Heat-bath dynamics of the Blume–Emery–Griffiths chain

Each site of an infinite chain has a spin +, 0 or −. A configuration's weight has a factor 3 for each bond ++ or −−, 1/2 for each bond +− or −+ and 4 for each spin 0. At rate 1 each site is redrawn given all the others. Bound the generator's gap Δ in equilibrium.

All bounds are rounded outwards (lower ones down, upper ones up). The percentage width comes from the printed bounds, as does the percentage after “at least”, which is rounded down.

Minus the generator is H = Σhᵢ, with projectors hᵢ = 1 − (conditional average over site i). In each context, with a dot for that site, the odds of +:0:− are
36:16:1 in +·+
6:8:1 in +·0 0·+
3:8:3 in +·− −·+
1:4:1 in 0·0
1:8:6 in 0·− −·0
1:16:36 in −·−

Path coupling gives Δ ≥ κ if a one-site difference between two copies always heals faster, by κ, than it spreads. The difference heals at rate 1, and spreads at the total variation by which it shifts a neighbour's law. When the site beyond is +, 0, −, that is:
difference | either side | worst total
+/0 | 74/265, 7/30, 13/70 | 148/265
+/− | 345/742, 1/3, 345/742 | 345/371
0/− | 13/70, 7/30, 74/265 | 148/265
So κ = 1 − 345/371 = 26/371.

On 2 free sites (in parentheses) between fixed ones, the nonzero blocks of H are
+(++,+0,+−,0+,00,0−,−+,−0,−−)+ (and 1 more with this spectrum): characteristic polynomial x(x − 2)⁴(11130x² − 17509x + 6739)(11130x² − 27011x + 16241), eigenvalues 0, 0.672, 0.901, 1.10, 1.33, …
+(++,+0,+−,0+,00,0−,−+,−0,−−)0 (and 3 more with this spectrum): eigenvalues 0, 0.669, 0.886, 1.11, 1.33, …
+(++,+0,+−,0+,00,0−,−+,−0,−−)− (and 1 more with this spectrum): characteristic polynomial x(x − 2)⁴(11130x² − 19661x + 8171)(11130x² − 24859x + 13369), eigenvalues 0, 0.669, 0.902, 1.10, 1.33, …
0(++,+0,+−,0+,00,0−,−+,−0,−−)0: [[36,−16,−2,−16,0,0,−2,0,0], [−12,39,−2,0,−20,0,0,−5,0], [−12,−16,56,0,0,−16,0,0,−12], [−12,0,0,39,−20,−5,−2,0,0], [0,−5,0,−5,20,−5,0,−5,0], [0,0,−2,−5,−20,39,0,0,−12], [−12,0,0,−16,0,0,56,−16,−12], [0,−5,0,0,−20,0,−2,39,−12], [0,0,−2,0,0,−16,−2,−16,36]]/30, eigenvalues 0, 2/3, 13/15, 17/15, 4/3, …

A short certificate, checked exactly, is M = {h₁,h₂} + ΣᵢΣ_P aᵢ(P) Pᵢ ≥ 0, where h = ΣP, with one projector P for each context:
context | a₁, a₂ | 1 − Σa
+·+, +·0, +·−, 0·−, −·+, −·0, −·− | 0.35, 0.32 | 0.33
0·+, 0·0 | 0.34, 0.33 | 0.33
The anticommutators have total weight 1 at distance 1, as in H², and farther terms commute and have products ≥ 0. So the translates of M add up to at most H² − 0.33H, and Δ ≥ 0.33.

The transfer matrix on +, 0, − is [[6,8,1], [2,8,2], [1,8,6]]/2. From (2x − 5)(2x² − 15x + 12) = 0 its top eigenvalue is (15 + √129)/4, with left vector (1, 3.089, 1) and right (1, 0.7724, 1). Unrounded, these give P(++) = 0.104, P(+0) = 0.107, P(+−) = 0.017, P(0+) = 0.107, P(00) = 0.330, P(0−) = 0.107, P(−+) = 0.017, P(−0) = 0.107, P(−−) = 0.104.

Upper bounds. A test function Σₓe^(ikx)uₓ gives Δ ≤ f/S, its Dirichlet form over its variance, per site. Below, [w] is 1 where the string w occurs and 0 elsewhere. For u = spin at k = 0, f sums probability × rate × |change|² over one direction of each move that contributes: +(0→+)+ 0.0210 × 36/53 × 1; +(0→+)0 0.0649 × 2/5 × 1; +(0→+)− 0.0210 × 3/14 × 1; +(−→+)+ 0.00131 × 36/53 × 4; +(−→+)0 0.00811 × 2/5 × 4; +(−→+)− 0.00788 × 3/14 × 4; +(−→0)+ 0.00131 × 16/53 × 1; +(−→0)0 0.00811 × 8/15 × 1; +(−→0)− 0.00788 × 4/7 × 1; 0(0→+)+ 0.0649 × 2/5 × 1; 0(0→+)0 0.200 × 1/6 × 1; 0(0→+)− 0.0649 × 1/15 × 1; 0(−→+)+ 0.00811 × 2/5 × 4; 0(−→+)0 0.0501 × 1/6 × 4; 0(−→+)− 0.0487 × 1/15 × 4; 0(−→0)+ 0.00811 × 8/15 × 1; 0(−→0)0 0.0501 × 2/3 × 1; 0(−→0)− 0.0487 × 8/15 × 1; −(0→+)+ 0.0210 × 3/14 × 1; −(0→+)0 0.0649 × 1/15 × 1; −(0→+)− 0.0210 × 1/53 × 1; −(−→+)+ 0.00788 × 3/14 × 4; −(−→+)0 0.0487 × 1/15 × 4; −(−→+)− 0.0473 × 1/53 × 4; −(−→0)+ 0.00788 × 4/7 × 1; −(−→0)0 0.0487 × 8/15 × 1; −(−→0)− 0.0473 × 16/53 × 1. S is the Fourier sum of the covariances at all distances, and both come from unrounded values. The best few distinct bounds from each length of string, with k the best multiple of π/2 or π/3 for each u:
u | mean | covariance at distance 0, 1, … | k | S | f | Δ ≤
spin | 0 | 0.456, 0.173, 0.0656 | 0 | 1.013 | 0.3412 | 0.337
[+] | 0.228 | 0.176, 0.0518, 0.0176 | 0 | 0.335 | 0.144 | 0.430
[0] | 0.544 | 0.248, 0.0343, 0.00474 | 0 | 0.3276 | 0.2353 | 0.719
[+] − [0] | −0.316 | 0.672, 0.120, 0.0271 | 0 | 0.9905 | 0.6147 | 0.621
[++] | 0.104 | 0.0930, 0.0365, 0.0107 | 0 | 0.1990 | 0.1314 | 0.661
[00] | 0.330 | 0.221, 0.0914, 0.0126 | 0 | 0.433 | 0.388 | 0.897
[+++] | 0.0473 | 0.0450, 0.0193, 0.00756 | 0 | 0.1056 | 0.09507 | 0.901
[000] | 0.200 | 0.160, 0.0815, 0.0337 | 0 | 0.401 | 0.433 | 1.08
Optimizing u on 2, 3, 4, 5 sites (6, 18, 54, 162 parameters, 0.1 s) gives Δ ≤ 0.33669, 0.33669, 0.33669, 0.33669 at k = 0.

Lower bounds. Let εₘ be the least nonzero level of m consecutive terms with the worst fixed boundary. Terms more than 1 apart commute, so their products are ≥ 0, and ‖h‖ ≤ 1. Squaring the block and adding its translates, as Knabe did, then gives Δ ≥ (mεₘ − 1)/(m − 1). More flexibly, a semidefinite program makes Σᵢⱼhᵢhⱼ/(m − |i − j|) − γΣhᵢ/m + Y⊗1 − 1⊗Y ≥ 0 on the block, where Y acts on the excited states of m − 1 terms, within each class of strings that they connect. Over all translates Y cancels and only distant products are missing, so H² ≥ γH and Δ ≥ γ.
m | largest matrix | εₘ ≥ | that boundary | Knabe | unknowns in Y | γ | seconds
2 | 9 | 2/3 | 0…0 | 1/3 | 27 | 0.3352 | 0.05
3 | 27 | 0.5296 | 0…0 | 0.2944 | 324 | 0.33617 | 0.1
4 | 81 | 0.4624 | 0…0 | 0.2832 | 3159 | 0.33650 | 8
5 | 243 | 0.4249 | 0…0 | 0.281 | – | not run | 0.3

What mattered at m = 3. Each version of that inequality is limited by a worst block state (uncertified), whose products at distance 0, 1, … add up to about the best γ, in units of its energy. With Y = 0 it has 25, 50, 25% of its energy on successive terms, whereas Y forces equal shares.
version | % of its energy in the leading contexts | products by distance | γ
Y = 0 | 0·0: 45, +·0: 12, 0·+: 12, 0·−: 12, the rest: 19 | 1.000, −0.706, ≈0 | 0.2944
no products beyond distance 1 | 0·0: 30.0, +·0: 12.5, 0·+: 12.5, 0·−: 12.5, the rest: 32.5 | 1.000, −0.664 | 0.33617
full | 0·0: 30.0, +·0: 12.5, 0·+: 12.5, 0·−: 12.5, the rest: 32.5 | 1.000, −0.664, ≈0 | 0.33617

So 0.33650 ≤ Δ ≤ 0.33669, a width of 0.056% of the upper bound. The level ε₅ exceeds Δ by at least 26%.